Carrying a lower bound's operators from one molecule to another: 6 electrons in 5 orbitals of ethenethiol with its C2–S bond stretched to 4.50 Å

Ethenethiol (C₂H₄S, SMILES C=CS, with its heavy atoms numbered from the left), with its C2–S bond stretched from 1.75 to 4.50 Å. Bond lengths in Å: C2–H6 1.08. We keep 6 electrons in 5 atom-centred combinations of RHF/6-31G* orbitals, and freeze the other 26. They are 1 = sp(C2→H6), 2 = s(H6), 3 = p(C2→S), 4 = p(S→C2), 5 = pz(S).

Let a_p and b_p remove an up and a down electron from orbital p, and E_pq = a_p†a_q + b_p†b_q. Then H = Σ h_pq E_pq + ½ Σ (pq|rs) (E_pq E_rs − δ_qr E_ps) is defined by these rounded integrals, with h_pq = h_qp and (pq|rs) = (qp|rs) = (rs|pq). Any others are set to zero. That can drop small repulsion integrals. With that and the rounding, this H is only a model of the active space. Energies are in millihartree.
h11 = −1891, h22 = −1511, h33 = −1624, h44 = −1582, h55 = −1601, h12 = −441, h13 = −97, h14 = 13, h23 = 90, h24 = −3, h34 = −5
(11|11) = 833, (11|22) = 507, (11|33) = 588, (11|44) = 131, (11|55) = 115, (22|22) = 823, (22|33) = 357, (22|44) = 113, (22|55) = 103, (33|33) = 607, (33|44) = 143, (33|55) = 125, (44|44) = 430, (44|55) = 395, (55|55) = 460
(12|12) = 13, (13|13) = 67, (23|23) = 9, (34|34) = 2, (45|45) = 24
(11|12) = 7, (11|13) = −15, (11|14) = −5, (11|23) = −4, (11|34) = −20, (22|12) = 16, (22|13) = −26, (22|23) = −36, (22|24) = −4, (22|34) = −8, (33|12) = −9, (33|13) = 15, (33|14) = −4, (33|23) = 17, (33|34) = −14, (44|13) = 6, (44|23) = 3, (44|34) = −3, (55|13) = 6, (55|23) = 3, (55|34) = −3
(12|13) = −3, (12|23) = −4, (13|14) = −5, (13|23) = 3

E₀ is the lowest energy of this finite-basis H for 6 electrons with total spin 0. ⟨H⟩ is linear in the moments γ_pq = ⟨E_pq⟩ and Γ(pq|rs) = ⟨E_pq E_rs⟩ − δ_qr γ_ps, the spin-free one- and two-electron reduced density matrices (RDMs). As H is real, we can take the state to be real, with γ_pq = γ_qp and Γ(pq|rs) = Γ(rs|pq) = Γ(qp|sr). Minimizing ⟨H⟩ over all values of the moments that meet a chosen set of necessary conditions is a semidefinite program, and gives a lower bound (the variational 2-RDM method, or bootstrap).

Our operators are the excitations E_pq, the triplet excitations M_pq = √6 b_p†a_q, the singlet pairs S_pq = b_q a_p + b_p a_q, the triplet pairs T_pq = √6 a_q a_p, the hole pairs S† and T†, and c_p = √2 a_p and c†. The square roots only clear fractions. Averaging a state over all directions of its spin leaves γ and Γ unchanged, so we always do so, for trial states too. Then γ and Γ determine the averages of our operators' products.

The N-representability conditions that we impose are:
- Sum rules, two for the number of electrons and one for the total spin: Σ γ_pp = 6, Σ_r Γ(pq|rr) = 5γ_pq and Σ_r Γ(pr|rq) = −γ_pq.
- Box bounds: 0 ≤ γ_pp ≤ 2, 0 ≤ Γ(pp|qq) ≤ 4, and any other γ is within ±1 and Γ within ±2.
- ⟨A†A⟩ ≥ 0 for each single operator A above.
- The square O†O has ⟨O†O⟩ ≥ 0 for every real combination O of the operators in a chosen basis, so that their moment matrix ⟨A†B⟩ is positive semidefinite. It has a block for each type of operator, and the constant 1 counts as type E. Complete blocks give the P (S, T), Q (S†, T†) and G (E, M) conditions.

This H is small enough to diagonalize, so we do that first. To make a trial state, we take the main kets of the exact lowest state, and optimize and round their amplitudes. This trial state, which we don't normalize, gives an upper bound. In its kets, pq creates the singlet pair a_p†b_q† + a_q†b_p†, and pp creates a_p†b_p†.
ψ = 100|12 34 55⟩ + 94|11 34 55⟩ + 71|22 34 55⟩ + 40|11 44 55⟩ + 34|12 44 55⟩ − 32|11 24 55⟩ + 23|14 22 55⟩ + 20|22 44 55⟩ + 17|12 33 55⟩ + 16|11 33 55⟩ + 14|22 33 55⟩ − 4|11 23 55⟩ + 4|13 24 55⟩ + 3|13 22 55⟩ + 3|14 33 55⟩ + 3|23 44 55⟩ − 3|33 44 55⟩
Its energy is U ≈ −6878.810. The orbitals hold 1.15, 0.90, 0.91, 1.04 and 2.00 electrons. By the gap we mean U minus the lower bound, and by a gain or loss a rise or fall of the lower bound. We also solve with complete blocks beforehand, and use that bound and E₀ to judge our progress and decide when to stop.

We start from 15 operators, and add 23 by a quick search that, after each solve, takes the candidate with the highest estimated gain per operator. That gives this basis:
Complete blocks: S
Block E: E12, E22, E23, E24, E33
Block S†: all but S15†, S24†, S25†, S35† and S45†
Block T: T12, T13, T23
Block T†: T13†, T23†, T34†, T35†, T45†
The bound is then −6902.51.

At each step we look for single operators or small groups that would rule out the current minimizer, and shortlist them, mainly by cheap estimates that use ψ. We try each candidate by solving again, and keep the one that raises the bound most per operator. Those that we show or work through are picked afterwards: the winner, and a sample that favours large gains and violations. Choices are made before rounding, and ties or very near ties are broken arbitrarily. Gains, losses and computed bounds follow from the rounded gaps, so a very small gain or loss shows as zero. Moments, matrix entries, weights and other diagnostics are each rounded from unrounded values, so they can disagree in the last digits, or show as zero when small. Numbers are computed in floating point unless they are called proved. Proved bounds are rounded outwards, and the windows between them come from the printed numbers, as do percentages. By the minimizer we mean the optimal moments, taken near their analytic centre if they aren't unique.

In tables, O combines the new operators, and perhaps some already in the basis, so that its square has a negative average at the minimizer.

Steps 1 to 10, showing only what we keep:
step | gap | add | O | ⟨O†O⟩ | in ψ | gain
1 | 23.70 | E11 | E12 − 0.8 E33 − 0.7 E11 + 0.6 E22 | −0.21 | 0.073 | 5.92
2 | 17.78 | E21 | E23 + 0.9 E22 − 0.8 E24 − 0.6 E21 | −0.14 | 0.39 | 6.37
3 | 11.41 | S24† | S14† + S24† + 0.9 S44† | −0.33 | 0.059 | 1.20
4 | 10.21 | E41 | E22 − 0.7 E21 + 0.5 E41 + 0.3 E24 − 0.3 E33 | −0.10 | 0.23 | 1.48
5 | 8.73 | 1 | E11 + E22 + 0.8 E23 − 0.5 E24 − 1.9 | −0.033 | 0.15 | 0.48
6 | 8.25 | E13 | E23 + 0.9 E13 − 0.8 E24 | −0.64 | 0.33 | 1.27
7 | 6.98 | E43 | E11 − 0.9 E22 − 0.8 E12 + 0.7 E21 − 0.6 E43 | −0.61 | 0.48 | 0.84
8 | 6.14 | E34 | E22 − 0.8 E21 − 0.7 E11 + 0.6 E12 + 0.2 E34 | −0.066 | 0.087 | 1.65
9 | 4.49 | T14 | T12 + 0.36 T23 − 0.07 T14 | −0.0053 | 0.0048 | 0.33
10 | 4.16 | T15† | T15† + T35† | −1.2 | 0 | 0.34

With 10 operators added, the gap is 3.82. We stop here, and accept this gap against the 1.546 that complete blocks would leave. We try removing each operator in turn, and drop S15, S25, S35, S45, S55, T13†, T23† and T34†, which add little. The gap is then 3.82.

The dual solution is a certificate: it writes ⟨H⟩ as the bound plus nonnegative terms, such as weighted squares. A term's slack is its value in ψ, so the slacks add up to the gap and show where the bound, or ψ, falls short. In a tight certificate, an operator's square can therefore have a large weight only if the operator nearly annihilates ψ. A certificate's split into squares isn't unique, so squares that we quote in different places can come from different splits.

The sum-of-squares certificate for the conditions that we chose, rounded to rational numbers and verified in exact arithmetic, proves E₀ ≥ −6882.64. These are some of its main squares:
weight | operator | slack
277 | E11 + 0.6 E33 − 0.47 E12 − 1.59 + … | 0.18
199 | E22 + 0.48 E12 + 0.42 E33 − 1.42 + … | 0.29
85 | S12† + 0.66 S22† + 0.56 S11† − 0.22 S23† + … | 0.32
70 | S12 − 0.84 S22 − 0.42 S11 − 0.09 S33 + … | 0.13
The operator E11 − 1.1 E12 takes an electron from the antibonding combination of sp(C2→H6) and s(H6), φ1 − 1.1φ2 (where φ_p is orbital p), which holds only 0.06 electrons. So its square averages to only 0.10 in ψ, against 1.7 for E11 alone.
The operator S12† + 0.9 S22† puts an electron into the bonding combination of sp(C2→H6) and s(H6), φ1 + 0.9φ2, which already holds 1.98 electrons. So its square averages to only 0.022 in ψ, against 1.1 for S12† alone.
The operator S12 − 1.1 S22 takes an electron from the antibonding combination of sp(C2→H6) and s(H6), φ1 − 1.1φ2, which holds only 0.06 electrons. So its square averages to only 0.074 in ψ, against 1.1 for S12 alone.

With the trial state, we have proved −6882.64 ≤ E₀ ≤ −6878.80, a window of 3.84. Our earlier diagonalization gave E₀ ≈ −6878.93, so the lower bound is off by 3.71 and the upper by 0.13.

The next molecule: Methyl hypochlorite (CH₃ClO, SMILES COCl), with its O–Cl bond stretched from 1.71 to 2.75 Å. Bond lengths in Å: C–O 1.40. We keep 6 electrons in 5 atom-centred combinations of RHF/6-31G* orbitals, and freeze the other 28. They are 1 = sp(O→C), 2 = pz(O), 3 = p(O→Cl), 4 = p(Cl→O), 5 = sp(C→O). We choose molecules whose active orbitals, when localized, have the same pattern of σ and π bonds, if any. We number each one's orbitals to match the last as well as we can, by their integrals and mean-field density, and carry each operator over by those numbers. H now has these integrals:
h11 = −3920, h22 = −3433, h33 = −3339, h44 = −1593, h55 = −2377, h13 = −25, h14 = −6, h15 = −522, h34 = 6, h35 = 4, h45 = −9
(11|11) = 1069, (11|22) = 797, (11|33) = 765, (11|44) = 211, (11|55) = 535, (22|22) = 801, (22|33) = 699, (22|44) = 211, (22|55) = 420, (33|33) = 753, (33|44) = 225, (33|55) = 416, (44|44) = 508, (44|55) = 177, (55|55) = 749
(12|12) = 81, (13|13) = 71, (15|15) = 18, (23|23) = 38, (25|25) = 7, (34|34) = 3, (35|35) = 4, (45|45) = 2
(11|13) = −4, (11|14) = 4, (11|15) = 21, (11|34) = −21, (11|35) = 3, (11|45) = −3, (22|13) = −5, (22|14) = 3, (22|15) = 2, (22|34) = −17, (22|35) = 5, (22|45) = −2, (33|13) = 2, (33|14) = 3, (33|34) = −17, (33|35) = 6, (44|13) = 8, (44|15) = 2, (44|35) = 6, (55|13) = −5, (55|15) = 35, (55|34) = −8, (55|35) = −7, (55|45) = −8
(12|23) = 2, (12|25) = 7, (13|14) = −3, (13|34) = 3, (13|45) = 3

As before, we first diagonalize H, solve with complete blocks, and make a trial state:
ψ = 50|11 22 34⟩ + 45|15 22 34⟩ + 26|22 34 55⟩ + 24|11 22 44⟩ + 17|15 22 44⟩ + 12|11 22 33⟩ + 12|15 22 33⟩ + 8|22 33 55⟩ + 8|22 44 55⟩ − 4|11 22 45⟩ + 3|13 22 45⟩ − 2|11 33 44⟩ + 2|14 22 55⟩ − |11 34 55⟩ − |15 33 44⟩
Its energy is U ≈ −11771.713, and its correlation energy, counted from the determinant of its most occupied natural orbitals, is 121. The orbitals hold 1.27, 2.00, 0.95, 1.05 and 0.73 electrons.

With the same 40 operators, the bound is −12399 and the gap is 627. This is what removing some of them would lose, for the last H and for this one:
operator | loss before | loss now
E12 | 9.46 | 0
E21 | 12.95 | 0
E41 | 0.85 | 2
S11 | 5.62 | 2
S12 | 9.37 | 0
S12† | 11.52 | 13
T45† | 1.54 | 3

Step 1. The gap is 627. We try 36 candidates, and show 10.
Slack in each block or other part of the certificate, leaving out any that rounds to zero: box bounds 462, single operators 67, E 50, S 5, S† 41, T† 2.
Terms with most slack, taking at most one from each block: 28(2 + Γ(15|55)) has 65; the square of M14 with weight 48 has 51.
The off-diagonal moments that lower the minimizer's energy most, relative to ψ, are Γ(15|55) = −2 (0.32 in ψ; coefficient 70 in ⟨H⟩, counting every term with this moment), γ15 = 1 (0.94 in ψ; coefficient −1044 in ⟨H⟩) and Γ(45|55) = 2 (0.00 in ψ; coefficient −16 in ⟨H⟩).
add | O | ⟨O†O⟩ | in ψ | gain
E15, E35, E55 | E33 + 0.9 E35 − 0.9 E55 − 0.8 E15 | −13 | 0.7 | 289
E55 | E13 − 0.7 E55 | −0.38 | 0.71 | 11
M35, M51, M55 | M55 + 0.7 M35 − 0.7 M51 | −16 | 0.6 | 94
M51, M55 | M55 − 0.9 M51 | −11 | <0.1 | 58
S35 | S33 + S35 | −6.7 | 0.53 | 39
S55 | S55 − 0.7 S44 + 0.6 S34 | −0.74 | 0.55 | 1
S15† | S15† + 0.9 S55† | −10 | <0.1 | 199
S35† | S35† − S55† | −10 | 2.1 | 61
S45† | S44† + S45† | −6.9 | 0.68 | 18
T25 | T25 + 0.7 T12 | −3.4 | 0.10 | 29
We keep S15†, which puts a singlet pair into sp(O→C) and sp(C→O). The operator S15† + 0.8 S55† puts an electron into the bonding combination of sp(O→C) and sp(C→O), φ1 + 0.8φ5, which already holds 1.98 electrons. So its square averages to only 0.009 in ψ, against 1.1 for S15† alone. The new certificate has S15† in the square of S15† + 0.61 S55† + 0.35 S11† + 0.13 S22†, with weight 27, and its cross terms with S15† supply 66 of the coefficient 70 of Γ(15|55) in ⟨H⟩.

Step 2. The gap is 428. We try 33 candidates, and show 6.
Terms with most slack: 920(1 − γ15) has 53; the square of E11 + 0.97 E33 + 0.92 E22 − 4.09 + … with weight 121 has 48.
Off the diagonal, the energy is lowered most by γ15 = 1 (0.94 in ψ; coefficient −1044 in ⟨H⟩), Γ(45|55) = 2 (0.00 in ψ; coefficient −16 in ⟨H⟩), Γ(35|55) = 2 (−0.01 in ψ; coefficient −14 in ⟨H⟩) and Γ(33|35) = −2 (0.00 in ψ; coefficient 12 in ⟨H⟩).
add | O | ⟨O†O⟩ | in ψ | gain
E54, E55 | E54 − E55 | −4.7 | 1.6 | 88
S15 | S15 − 0.7 S14 − 0.6 S11 | −2.9 | 0.48 | 76
S35 | S33 + S35 | −6.7 | 0.53 | 16
S45 | S45 + 0.9 S44 | −2.8 | 0.52 | 0
S35† | S35† − S55† | −9.1 | 2.1 | 59
T15 | T15 − 0.6 T14 | −1.7 | 0.78 | 7
We keep S15, which takes a singlet pair from sp(O→C) and sp(C→O). The operator S15 − 0.8 S11 takes an electron from the antibonding combination of sp(C→O) and sp(O→C), φ5 − 0.8φ1, which holds only 0.02 electrons. So its square averages to only 0.014 in ψ, against 1.1 for S15 alone. The new certificate has S15 in the square of S15 − 0.66 S11 + 0.44 S13 + 0.06 S34 + …, with weight 43, and its cross terms with S15 supply 5.5 of the coefficient 6 of Γ(13|54) in ⟨H⟩.

Steps 3 to 10, showing only what we keep:
step | gap | add | O | ⟨O†O⟩ | in ψ | gain
3 | 352 | S35† | S35† − S55† | −8.8 | 2.1 | 55
4 | 297.3 | S55 | S55 − 0.6 S15 | −0.79 | 0.003 | 43.7
5 | 253.6 | S45 | S45 − S55 | −7.5 | 0.73 | 41.7
6 | 211.9 | E45 | E13 + E45 | −3.3 | 0.62 | 38.8
7 | 173.1 | S35 | S35 − 0.8 S13 | −1.4 | 0.01 | 31.4
8 | 141.7 | S25 | S25 − 0.7 S12 | −0.79 | 0.033 | 38.0
9 | 103.7 | E51 | E51 − 0.7 E43 − 0.5 E22 | −1.3 | 1.8 | 52.8
10 | 50.9 | E15 | E13 + 0.8 E15 | −2.2 | 1.1 | 30.8

With 10 operators added, the gap is 20.06. We stop here to keep the program small. We try removing each operator in turn, and drop 9 that add little. We keep these, with a gap of 20.36:
Complete blocks: S
Block E: 1, E11, E13, E15, E21, E22, E23, E33, E34, E41, E43, E45, E51
Block S†: all but S12†, S23†, S24†, S25† and S45†
Block T†: T15†, T35†, T45†

The sum-of-squares certificate for the conditions that we chose, rounded to rational numbers and verified in exact arithmetic, proves E₀ ≥ −11792.08. These are some of its main squares:
weight | operator | slack
290 | E11 − 0.5 E15 + 0.48 E22 − 2.43 + … | 2.9
131 | S55 − 0.81 S15 + 0.27 S11 − 0.11 S45 + … | 1.7
77 | S25 − 0.78 S12 + 0.11 S23 − 0.06 S24 | 2.4
63 | S15† + 0.91 S55† + 0.11 S22† + 0.08 S33† + … | 1.5
To see why S55 and S15 go together, note that S55|22 34 55⟩ = S15|15 22 34⟩. These kets have amplitudes 26 and 45 in ψ, so they cancel in S55 − 0.58 S15. Its square averages to 0.0027 in ψ, against 0.38 for S55 alone.

With the trial state, we have proved −11792.08 ≤ E₀ ≤ −11771.71, a window of 20.37, or 17% of ψ's correlation energy. Our earlier diagonalization gave E₀ ≈ −11772.12, so the lower bound is off by 19.96 and the upper by 0.41.

The next molecule: Methoxyamine (CH₅NO, SMILES CON), with its O–N bond stretched from 1.43 to 1.60 Å. Bond lengths in Å: N–H7 1.02. We keep 6 electrons in 5 atom-centred combinations of RHF/6-31G* orbitals, and freeze the other 20. They are 1 = sp(N→H7), 2 = sp(N), 3 = sp(N→O), 4 = sp(O→N), 5 = s(H7). H now has these integrals:
h11 = −3502, h22 = −3190, h33 = −3307, h44 = −2445, h55 = −2307, h12 = −153, h13 = −118, h14 = −65, h15 = −426, h23 = −118, h24 = −69, h25 = −89, h34 = −265, h35 = −48, h45 = −20
(11|11) = 951, (11|22) = 650, (11|33) = 723, (11|44) = 352, (11|55) = 529, (22|22) = 753, (22|33) = 639, (22|44) = 334, (22|55) = 374, (33|33) = 809, (33|44) = 445, (33|55) = 399, (44|44) = 913, (44|55) = 256, (55|55) = 798
(12|12) = 56, (13|13) = 71, (15|15) = 17, (23|23) = 62, (25|25) = 10, (34|34) = 12, (35|35) = 6
(11|12) = 35, (11|13) = 16, (11|14) = 5, (11|15) = 6, (11|23) = −15, (11|24) = 8, (11|34) = −14, (11|35) = 6, (22|12) = 28, (22|13) = −24, (22|14) = 6, (22|15) = −18, (22|23) = 16, (22|24) = 10, (22|25) = 27, (22|34) = −11, (22|35) = 14, (33|13) = 32, (33|14) = 5, (33|15) = −17, (33|23) = 40, (33|24) = 6, (33|25) = 17, (33|34) = 4, (33|35) = 18, (44|12) = −10, (44|13) = 32, (44|14) = −8, (44|23) = 38, (44|24) = −18, (44|25) = 5, (44|34) = −5, (44|35) = 14, (44|45) = −6, (55|12) = 21, (55|13) = 6, (55|14) = 4, (55|15) = 35, (55|23) = −16, (55|24) = 3, (55|25) = −36, (55|35) = −15
(12|13) = −8, (12|15) = 4, (12|23) = −10, (12|25) = −4, (12|34) = −4, (12|35) = −5, (13|14) = −5, (13|15) = 3, (13|23) = 16, (13|24) = −4, (13|25) = −5, (13|34) = 7, (14|23) = −4, (15|23) = −6, (15|25) = −5, (15|35) = −3, (23|24) = −4, (23|25) = 6, (23|34) = 7, (23|35) = 6

As before, we first diagonalize H, solve with complete blocks, and make a trial state:
ψ = 100|11 22 34⟩ + 96|15 22 34⟩ + 92|11 22 44⟩ + 76|15 22 44⟩ + 59|22 34 55⟩ + 57|15 22 33⟩ + 56|11 22 33⟩ + 43|22 44 55⟩ + 40|22 33 55⟩ − 10|11 22 45⟩ − 6|11 22 35⟩ − 6|11 33 44⟩ − 5|11 24 33⟩ + 5|14 22 55⟩ − 5|15 33 44⟩ + 4|13 22 45⟩ − 4|15 24 33⟩ − 4|22 33 44⟩ − 3|11 34 55⟩ + 3|13 22 55⟩ − 3|24 33 55⟩ − 3|33 44 55⟩ + 2|11 33 45⟩ − 2|11 33 55⟩ − 2|11 44 55⟩ − 2|12 34 55⟩ − 2|12 44 55⟩ − 2|22 33 45⟩ − |11 25 34⟩ − |15 23 44⟩
Its energy is U ≈ −11845.245, and its correlation energy, counted from the determinant of its most occupied natural orbitals, is 57. The orbitals hold 1.22, 2.00, 0.89, 1.11 and 0.78 electrons.

With the same 41 operators, the bound is −12347 and the gap is 502. This is what removing some of them would lose, for the last H and for this one:
operator | loss before | loss now
S14 | 23.6 | 102
S15 | 45.9 | 188
S23 | 8.94 | 120
S33 | 30.4 | 114
S34 | 38.2 | 181
S34† | 48.2 | 89

Step 1. The gap is 502. We try 31 candidates, and show 8.
Slack by part: box bounds 407, single operators 1, E 32, S 53, S† 8, T† 1.
Off the diagonal, the energy is lowered most by Γ(23|44) = −1.80 (0.02 in ψ; coefficient 76 in ⟨H⟩), γ24 = 0.71 (−0.01 in ψ; coefficient −138 in ⟨H⟩), Γ(23|55) = 2 (0.02 in ψ; coefficient −32 in ⟨H⟩) and γ25 = 0.36 (0.01 in ψ; coefficient −178 in ⟨H⟩).
add | O | ⟨O†O⟩ | in ψ | gain
E25 | E25 + 0.9 E45 | −2.7 | 0.29 | 144
E44 | E21 − E44 − 0.9 E23 | −5.2 | 1.6 | 322
E53 | E23 − 0.8 E53 | −0.81 | 0.36 | 11
E55 | E23 − 0.8 E55 | −2.3 | 0.61 | 322
M25, M35 | M25 + 0.8 M35 | −2.2 | 0.75 | 88
S25† | S25† + 0.8 S33† + 0.6 S34† | −1.0 | 0.01 | 14
T25, T35 | T35 − 0.9 T25 | −4.0 | 2.9 | 105
T25† | T15† + T25† | −7.4 | 0.01 | 311
We keep E44, which counts the electrons in sp(O→N).

Step 2. The gap is 180.4. We try 28 candidates, and show 6.
Slack by part: box bounds 51, single operators 1, E 40, S 81, S† 7.
Terms with most slack: the square of S55 + 0.57 S44 − 0.52 S12 − 0.46 S24 + … with weight 24 has 34; the square of E21 + 0.92 E23 + 0.55 E22 − 2.48 + … with weight 72 has 27; 13(2 − Γ(24|55)) has 27.
Off the diagonal, the energy is lowered most by γ12 = 0.38 (0.00 in ψ; coefficient −306 in ⟨H⟩), γ24 = 0.73 (−0.01 in ψ; coefficient −138 in ⟨H⟩) and γ25 = 0.48 (0.01 in ψ; coefficient −178 in ⟨H⟩).
add | O | ⟨O†O⟩ | in ψ | gain
E25 | E25 + 0.9 E45 | −3.0 | 0.29 | 77.2
S23† | S23† − 0.9 S44† | −1.2 | 0.37 | 44.8
S45† | S45† − 0.9 S22† + 0.8 S14† | −0.33 | 0.066 | 2.8
T24† | T24† + 0.8 T45† | −3.2 | 1.0 | 13.1
T25† | T25† − 0.8 T45† | −1.4 | 1.0 | 50.0
T34† | T34† − 0.3 T45† | −0.14 | 0.23 | 1.9
We keep E25, which moves an electron from s(H7) to sp(N). Since E25 puts an electron into the nearly full sp(N), it nearly annihilates ψ, and its square averages to only 0.0022 there. The new certificate has E25 in the square of E25 + 0.22 E45 + 0.21 E22 − 0.3 + …, with weight 78.

If a square averages to −v at the minimizer, forcing it up to zero should raise the bound by about kv²/2, where k is its stiffness. A new operator often gains more than that, since it allows other squares too. One extra solve gives the stiffness of every square: 1/k = gᵀ(∇²Φ)⁻¹g, where g is the gradient of that average with respect to the independent moments, and Φ = −μ Σ log det is the interior-point solver's barrier, summed over the blocks and scalar inequalities, at the central path's point with μ = gap/200. These estimates can be a poor guide, so we leave them out at steps where box bounds account for much of the gap.

Step 3. The gap is 103.2. We try 29 candidates, and show 6.
Terms with most slack: the square of S55 − 0.5 S25 − 0.47 S33 − 0.44 S12 + … with weight 23 has 29; the square of E21 + 0.56 E25 + 0.37 E23 − 0.31 E11 + … with weight 81 has 24.
Off the diagonal, the energy is lowered most by γ12 = 0.32 (0.00 in ψ; coefficient −306 in ⟨H⟩), γ25 = 0.36 (0.01 in ψ; coefficient −178 in ⟨H⟩) and γ24 = 0.22 (−0.01 in ψ; coefficient −138 in ⟨H⟩).
add | lowest eigenvector of the enlarged matrix | eigenvalue −v | eigenvector's square in ψ | k | kv²/2 | gain
E12 | 0.5 E12 + 0.5 E22 − 0.4 E15 − 0.3 E51 + … | −0.28 | 0.30 | 110 | 4.3 | 17.7
M11, M25, M51 | 0.7 M25 + 0.5 M11 + 0.5 M51 | −1.4 | 0.01 | 90 | 88 | 48.4
S12† | 0.7 S12† − 0.4 S55† − 0.4 S15† + 0.3 S33† + … | −0.86 | 0.010 | 160 | 59 | 55.7
S23† | 0.7 S23† − 0.6 S44† − 0.3 S34† + 0.2 S35† + … | −1.0 | <0.01 | 52 | 26 | 21.1
S24† | 0.7 S24† + 0.6 S22† + 0.4 S14† + 0.2 S13† + … | −1.3 | 0.05 | 61 | 52 | 45.4
c1†, c2†, c5† | 0.6 c2† + 0.6 c1† + 0.5 c5† | −0.37 | 0.014 | 1200 | 82 | 44.4
We keep S12†, which puts a singlet pair into sp(N→H7) and sp(N). Since S12† puts an electron into the nearly full sp(N), it nearly annihilates ψ, and its square averages to only 0.0017 there. The new certificate has S12† in the square of S12† − 0.91 S15† − 0.73 S55† + 0.18 S22† + …, with weight 45, and its cross terms with S12† supply 33 of the coefficient 56 of Γ(12|22) in ⟨H⟩.

Steps 4 to 10, showing only what we keep:
step | gap | add | O | ⟨O†O⟩ | in ψ | gain
4 | 47.5 | S24† | S22† + S24† | −2.2 | <0.01 | 21.1
5 | 26.38 | E31 | E25 + 0.9 E45 + 0.7 E31 | −0.30 | 0.027 | 5.77
6 | 20.61 | S23† | S23† + 0.8 S13† + 0.6 S35† | −0.25 | 0.007 | 3.71
7 | 16.90 | S25† | S25† + 0.9 S44† + 0.5 S34† | −0.24 | 0.008 | 1.96
8 | 14.94 | S45† | S22† + 0.8 S45† + 0.6 S35† | −0.11 | 0.039 | 2.35
9 | 12.59 | T34† | T15† + T34† | −0.10 | 0.011 | 2.52
10 | 10.07 | T14† | T34† + 0.6 T14† − 0.4 T45† | −0.059 | 0.010 | 1.11

With 10 operators added, the gap is 8.96. We stop here to keep the program small. We try removing each operator in turn, and drop E41, S14 and S24, which add little. The gap is then 9.30.

The sum-of-squares certificate for the conditions that we chose, rounded to rational numbers and verified in exact arithmetic, proves E₀ ≥ −11854.55. These are some of its main squares:
weight | operator | slack
466 | E11 + 0.66 E33 + 0.63 E22 − 3.37 + … | 0.7
241 | E44 − 0.5 E43 + 0.37 E34 − 1.33 + … | 0.7
106 | S15† + 0.62 S11† + 0.59 S55† + 0.31 S25† + … | 0.4
34 | S34 − 0.75 S33 − 0.66 S44 − 0.16 S11 + … | 0.4

With the trial state, we have proved −11854.55 ≤ E₀ ≤ −11845.24, a window of 9.31, or 16% of ψ's correlation energy. Our earlier diagonalization gave E₀ ≈ −11845.95, so the lower bound is off by 8.60 and the upper by 0.71.

Here is a summary, with the gap that each H has if we give it the final basis, or complete blocks:
molecule | gap at first | added | dropped | kept | gap then | with the final basis | with complete blocks
1 | 23.70 | 10 | 8 | 40 | 3.82 | 23.90 | 1.546
2 | 627 | 10 | 9 | 41 | 20.36 | 9.04 | 3.39
3 | 502 | 10 | 3 | 48 | 9.30 | 9.30 | 2.974